The order of the levels of a Cornell potential with a Gaussian contact term for bottom–charm mesons

In the continuum in three dimensions, H = −0.4∇² + V(r), in GeV and GeV⁻¹, for a reduced mass of 1.25, with V(r) = −0.5/r + 0.18r + 0.2e^(−r²). A level's label starts with its number of radial nodes plus one. In what order do the lowest levels come, and how short a proof does each step have?

Bounds are rounded outwards (lower ones down, upper ones up), and each staircase's heights away from the curve that it bounds, sometimes with an extra margin. Gaps between levels come from the printed numbers.

At a fixed energy ε, w = √r times the radial function obeys w″ = Qw in the variable ln r, with Q = (ℓ + ½)² + 2.5r²(V − ε). By Sturm's theorem its zeros count the sector's levels below ε, and raising Q can only remove zeros. So a staircase above Q can prove that one level is below ε, and a staircase below Q that the next is above. The table lists consecutive levels from a validated integration, with the running number of states, not counting spin. It then gives the uncertified kinetic energy, the gap to the next level, between the middles of their intervals and relative to the lower one's kinetic energy, a separating ε, and the fewest steps found for the two staircases, with at most 60 each and round radii.

level | E between | states | ⟨T⟩ | gap | ε | steps
1s | 0.2070 and 0.2071 | 1 | 0.323 | 117% | 0.47 | 5 + 3
1p | 0.5862 and 0.5863 | 4 | 0.333 | 45% | 0.66 | 10 + 15
2s | 0.7376 and 0.7377 | 5 | 0.405 | 26% | 0.81 | 20 + 11
1d | 0.8442 and 0.8443 | 10 | 0.386 | 38% | 0.89 | 13 + 9
2p | 0.9900 and 0.9901 | 13 | 0.434 | 16% | 1.03 | 29 + 11
1f | 1.0610 and 1.0611 | 20 | 0.439 | 13% | 1.08 | 26 + 54
3s | 1.1196 and 1.1197 | 21 | 0.497 | 15% | 1.16 | 53 + 25
2d | 1.1937 and 1.1938 | 26 | 0.484 | 12% | 1.24 | 22 + 24
1g | 1.2539 and 1.2540 | 35 | 0.491 | – | – | –

Two of these pairs of staircases are written out below. On a step of height ±k², let a be k times its length in ln r. Then y = w′/w becomes k(y + k tanh a)/(k + y tanh a) for +k², and k(y − k tan a)/(k + y tan a) for −k². A finite first step starts w at y = k, and the last step adds a zero if it's entered with y < −k. A wall is an infinitely high step, which starts w at zero or ends the count. Each row gives the radius where a step ends, its height (proved in interval arithmetic), a, the new y and the zeros so far. The proof itself uses unrounded a and y.

For 1p < 0.66, Q = 0.05(45 − 25r − 33r² + 9r³ + 10r²e^(−r²)), and a staircase above Q must give at least one zero:
r | height | a | y | zeros
0.77 | 2.26 | – | 1.503 | 0
1.15 | 0.68 | 0.3308 | 1.117 | 0
1.45 | −0.5 | 0.1639 | 0.7927 | 0
1.8 | −1.53 | 0.2675 | 0.3860 | 0
2.2 | −2.65 | 0.3267 | −0.1532 | 0
3.3 | −3.67 | 0.7768 | −2.210 | 0
3.9 | −1.02 | 0.1687 | −3.797 | 0
4.7 | 6.65 | 0.4812 | −7.742 | 0
6.5 | 48 | 2.246 | 10.43 | 1
∞ | wall | – | – | 1

For 2s > 0.66, Q = 0.05(5 − 25r − 33r² + 9r³ + 10r²e^(−r²)), and a staircase below Q must give at most one zero:
r | height | a | y | zeros
0.073 | 0.15 | – | 0.3873 | 0
0.16 | 0.02 | 0.1110 | 0.3093 | 0
0.25 | −0.13 | 0.1609 | 0.2201 | 0
0.36 | −0.34 | 0.2126 | 0.08715 | 0
0.48 | −0.59 | 0.2210 | −0.08328 | 0
0.61 | −0.9 | 0.2274 | −0.3091 | 0
0.74 | −1.24 | 0.2151 | −0.5880 | 0
0.91 | −1.74 | 0.2728 | −1.093 | 0
1.1 | −2.35 | 0.2907 | −1.973 | 0
1.4 | −3.37 | 0.4427 | −5.798 | 0
3.7 | −6.31 | 2.441 | −1.250 | 1
4.3 | −4.17 | 0.3069 | −2.353 | 1
4.8 | 0.14 | 0.04116 | −3.153 | 1
5.6 | 6 | 0.3776 | −4.237 | 1
∞ | 20.53 | – | k ≈ 4.531 | 1

For 1d < 0.89, Q = 0.025(250 − 50r − 89r² + 18r³ + 20r²e^(−r²)), and a staircase above Q must give at least one zero:
r | height | a | y | zeros
1.2 | 6.26 | – | 2.502 | 0
1.65 | 2.5 | 0.5035 | 1.865 | 0
2 | 0.25 | 0.09619 | 1.409 | 0
2.3 | −1.51 | 0.1717 | 0.9975 | 0
2.6 | −2.9 | 0.2088 | 0.5664 | 0
2.95 | −4.12 | 0.2563 | 0.03202 | 0
4.1 | −5.24 | 0.7535 | −2.088 | 0
4.5 | −3.42 | 0.1722 | −2.999 | 0
4.9 | −0.35 | 0.05038 | −4.068 | 0
5.4 | 5.48 | 0.2275 | −5.797 | 0
6.2 | 20.22 | 0.6212 | −11.50 | 0
8.1 | 89.3 | 2.526 | 10.77 | 1
∞ | wall | – | – | 1

For 2p > 0.89, Q = 0.025(90 − 50r − 89r² + 18r³ + 20r²e^(−r²)), and a staircase below Q must give at most one zero:
r | height | a | y | zeros
0.66 | 0.7 | – | 0.8367 | 0
1 | −0.6 | 0.3219 | 0.4252 | 0
1.3 | −2 | 0.3710 | −0.1119 | 0
1.65 | −3.8 | 0.4647 | −1.122 | 0
2.1 | −6 | 0.5907 | −3.989 | 0
4.9 | −10.1 | 2.693 | −1.532 | 1
5.7 | −4.4 | 0.3172 | −2.921 | 1
6.8 | 6.1 | 0.4358 | −3.707 | 1
∞ | 32.3 | – | k ≈ 5.683 | 1